Local energies for hard-core bosons on a tree of six sites

The bonds ⟨ij⟩ are 1–2, 2–3, 3–4, 4–5, 4–6. N bosons, at most one to a site, have H = Σ [V nᵢnⱼ − t(bᵢ†bⱼ + bⱼ†bᵢ)]. Enclose the lowest eigenvalue E₀ for
  (a) N = 2; t = 1 on 2–3 and 2 elsewhere; V = 6 on 3–4, −2 on 1–2, 2–3 and 8 elsewhere
  (b) N = 2; t = 1; V = 4
  (c) N = 2; t = 1 on 1–2, 2–3 and 3 elsewhere; V = −4

Bounds are rounded outwards (lower ones down, upper ones up). Percentages come from the rounded numbers as printed.

(a) No off-diagonal element is positive, so by Perron–Frobenius some ground state is nonnegative and has every symmetry. Up to the site permutation (5 6), the amplitudes (with their weights) are ψ₁ on 110000 (1), ψ₂ on 101000 (1), ψ₃ on 100100 (1), ψ₄ on 100010 (2), ψ₅ on 011000 (1), ψ₆ on 010100 (1), ψ₇ on 010010 (2), ψ₈ on 001100 (1), ψ₉ on 001010 (2), ψ₁₀ on 000110 (2), ψ₁₁ on 000011 (1). The weight w counts the configurations that share an amplitude. H is symmetric for the squared norm Σ wψ², and ⟨H⟩ = Σ wψ(Hψ)/Σ wψ². On the amplitudes, H acts as
  (Hψ)₁ = −2ψ₁ − ψ₂
  (Hψ)₂ = −ψ₁ − 2ψ₃ − 2ψ₅
  (Hψ)₃ = −2ψ₂ − 4ψ₄ − 2ψ₆
  (Hψ)₄ = −2ψ₃ − 2ψ₇
  (Hψ)₅ = −2ψ₂ − 2ψ₅ − 2ψ₆
  (Hψ)₆ = −2ψ₃ − 2ψ₅ − 4ψ₇ − ψ₈
  (Hψ)₇ = −2ψ₄ − 2ψ₆ − ψ₉
  (Hψ)₈ = −ψ₆ + 6ψ₈ − 4ψ₉
  (Hψ)₉ = −ψ₇ − 2ψ₈ − 2ψ₁₀
  (Hψ)₁₀ = −2ψ₉ + 8ψ₁₀ − 2ψ₁₁
  (Hψ)₁₁ = −4ψ₁₀
The row sums are −3, −5, −8, −4, −6, −9, −5, 1, −5, 4, −4, so E₀ ≥ −9 (Gershgorin).

For any positive ψ, the lowest level is a weighted average of the entry-by-entry ratios Hψ/ψ, as the overlap of ψ with that nonnegative ground state shows. So the least ratio is a lower bound (Barta), while ⟨H⟩ is an upper bound. ψ = (1, 3, 5, 3, 4, 5, 3, 2, 2, 1, 1) gives Hψ = (−5, −19, −28, −16, −24, −32, −18, −1, −9, 2, −4), with ratios of about −5, −6.33, −5.6, −5.33, −6, −6.4, −6, −0.5, −4.5, 2, −4. The least gives E₀ ≥ −32/5 = −6.4, and ⟨H⟩ = (−5 − 57 − 140 − 96 − 96 − 160 − 108 − 2 − 36 + 4 − 4)/(1 + 9 + 25 + 18 + 16 + 25 + 18 + 4 + 8 + 2 + 1) = −700/127 ≤ −5.5118.

ψ = (4, 13, 18, 10, 17, 20, 11, 4, 4, 1, 1) gives Hψ = (−21, −74, −106, −58, −100, −118, −64, −12, −21, −2, −4), with ratios of about −5.25, −5.69, −5.89, −5.8, −5.88, −5.9, −5.82, −3, −5.25, −2, −4. The least gives E₀ ≥ −59/10 = −5.9, and ⟨H⟩ = (−84 − 962 − 1908 − 1160 − 1700 − 2360 − 1408 − 48 − 168 − 4 − 4)/(16 + 169 + 324 + 200 + 289 + 400 + 242 + 16 + 32 + 2 + 1) = −9806/1691 ≤ −5.7989.

Hence −5.9 ≤ E₀ ≤ −5.7989, a gap of 2.7% of the trial energy's depth below the best unsymmetrized configuration (at −2). Numerically (uncertified) E₀ ≈ −5.8149, so the lower bound has 84% of the slack.

(b) Now
  (Hψ)₁ = 4ψ₁ − ψ₂
  (Hψ)₂ = −ψ₁ − ψ₃ − ψ₅
  (Hψ)₃ = −ψ₂ − 2ψ₄ − ψ₆
  (Hψ)₄ = −ψ₃ − ψ₇
  (Hψ)₅ = −ψ₂ + 4ψ₅ − ψ₆
  (Hψ)₆ = −ψ₃ − ψ₅ − 2ψ₇ − ψ₈
  (Hψ)₇ = −ψ₄ − ψ₆ − ψ₉
  (Hψ)₈ = −ψ₆ + 4ψ₈ − 2ψ₉
  (Hψ)₉ = −ψ₇ − ψ₈ − ψ₁₀
  (Hψ)₁₀ = −ψ₉ + 4ψ₁₀ − ψ₁₁
  (Hψ)₁₁ = −2ψ₁₀
The row sums are 3, −3, −4, −2, 2, −5, −3, 1, −3, 2, −2, so E₀ ≥ −5.

ψ = (1, 3, 5, 3, 2, 6, 4, 2, 3, 1, 1) gives Hψ = (1, −8, −15, −9, −1, −17, −12, −4, −7, 0, −2), with ratios of about 1, −2.67, −3, −3, −0.5, −2.83, −3, −2, −2.33, 0, −2. The least gives E₀ ≥ −3, and ⟨H⟩ = (1 − 24 − 75 − 54 − 2 − 102 − 96 − 8 − 42 − 2)/(1 + 9 + 25 + 18 + 4 + 36 + 32 + 4 + 18 + 2 + 1) = −202/75 ≤ −2.6933.

ψ = (2, 9, 18, 11, 5, 19, 13, 5, 7, 2, 2) gives Hψ = (−1, −25, −50, −31, −8, −54, −37, −13, −20, −1, −4), with ratios of about −0.5, −2.78, −2.78, −2.82, −1.6, −2.84, −2.85, −2.6, −2.86, −0.5, −2. The least gives E₀ ≥ −20/7 ≥ −2.8572, and ⟨H⟩ = (−2 − 225 − 900 − 682 − 40 − 1026 − 962 − 65 − 280 − 4 − 8)/(4 + 81 + 324 + 242 + 25 + 361 + 338 + 25 + 98 + 8 + 4) = −2097/755 ≤ −2.7774.

Hence −2.8572 ≤ E₀ ≤ −2.7774, a gap of 2.9% of the trial energy's depth below the best unsymmetrized configuration (at 0). Numerically E₀ ≈ −2.7907, so the lower bound has 83% of the slack.

(c) Now
  (Hψ)₁ = −4ψ₁ − ψ₂
  (Hψ)₂ = −ψ₁ − 3ψ₃ − ψ₅
  (Hψ)₃ = −3ψ₂ − 6ψ₄ − ψ₆
  (Hψ)₄ = −3ψ₃ − ψ₇
  (Hψ)₅ = −ψ₂ − 4ψ₅ − 3ψ₆
  (Hψ)₆ = −ψ₃ − 3ψ₅ − 6ψ₇ − ψ₈
  (Hψ)₇ = −ψ₄ − 3ψ₆ − ψ₉
  (Hψ)₈ = −ψ₆ − 4ψ₈ − 6ψ₉
  (Hψ)₉ = −ψ₇ − 3ψ₈ − 3ψ₁₀
  (Hψ)₁₀ = −3ψ₉ − 4ψ₁₀ − 3ψ₁₁
  (Hψ)₁₁ = −6ψ₁₀
The row sums are −5, −5, −10, −4, −8, −11, −5, −11, −7, −10, −6, so E₀ ≥ −11.

ψ = (1, 2, 2, 1, 3, 4, 2, 6, 4, 5, 4) gives Hψ = (−6, −10, −16, −8, −26, −29, −17, −52, −35, −44, −30), with ratios of about −6, −5, −8, −8, −8.67, −7.25, −8.5, −8.67, −8.75, −8.8, −7.5. The least gives E₀ ≥ −44/5 = −8.8, and ⟨H⟩ = (−6 − 20 − 32 − 16 − 78 − 116 − 68 − 312 − 280 − 440 − 120)/(1 + 4 + 4 + 2 + 9 + 16 + 8 + 36 + 32 + 50 + 16) = −744/89 ≤ −8.3595.

ψ = (1, 2, 3, 2, 5, 7, 4, 16, 11, 14, 10) gives Hψ = (−6, −15, −25, −13, −43, −58, −34, −137, −94, −119, −84), with ratios of about −6, −7.5, −8.33, −6.5, −8.6, −8.29, −8.5, −8.56, −8.55, −8.5, −8.4. The least gives E₀ ≥ −43/5 = −8.6, and ⟨H⟩ = (−6 − 30 − 75 − 52 − 215 − 406 − 272 − 2192 − 2068 − 3332 − 840)/(1 + 4 + 9 + 8 + 25 + 49 + 32 + 256 + 242 + 392 + 100) = −4744/559 ≤ −8.4865.

Hence −8.6 ≤ E₀ ≤ −8.4865, a gap of 2.5% of the trial energy's depth below the best unsymmetrized configuration (at −4). Numerically E₀ ≈ −8.4972, so the lower bound has 91% of the slack.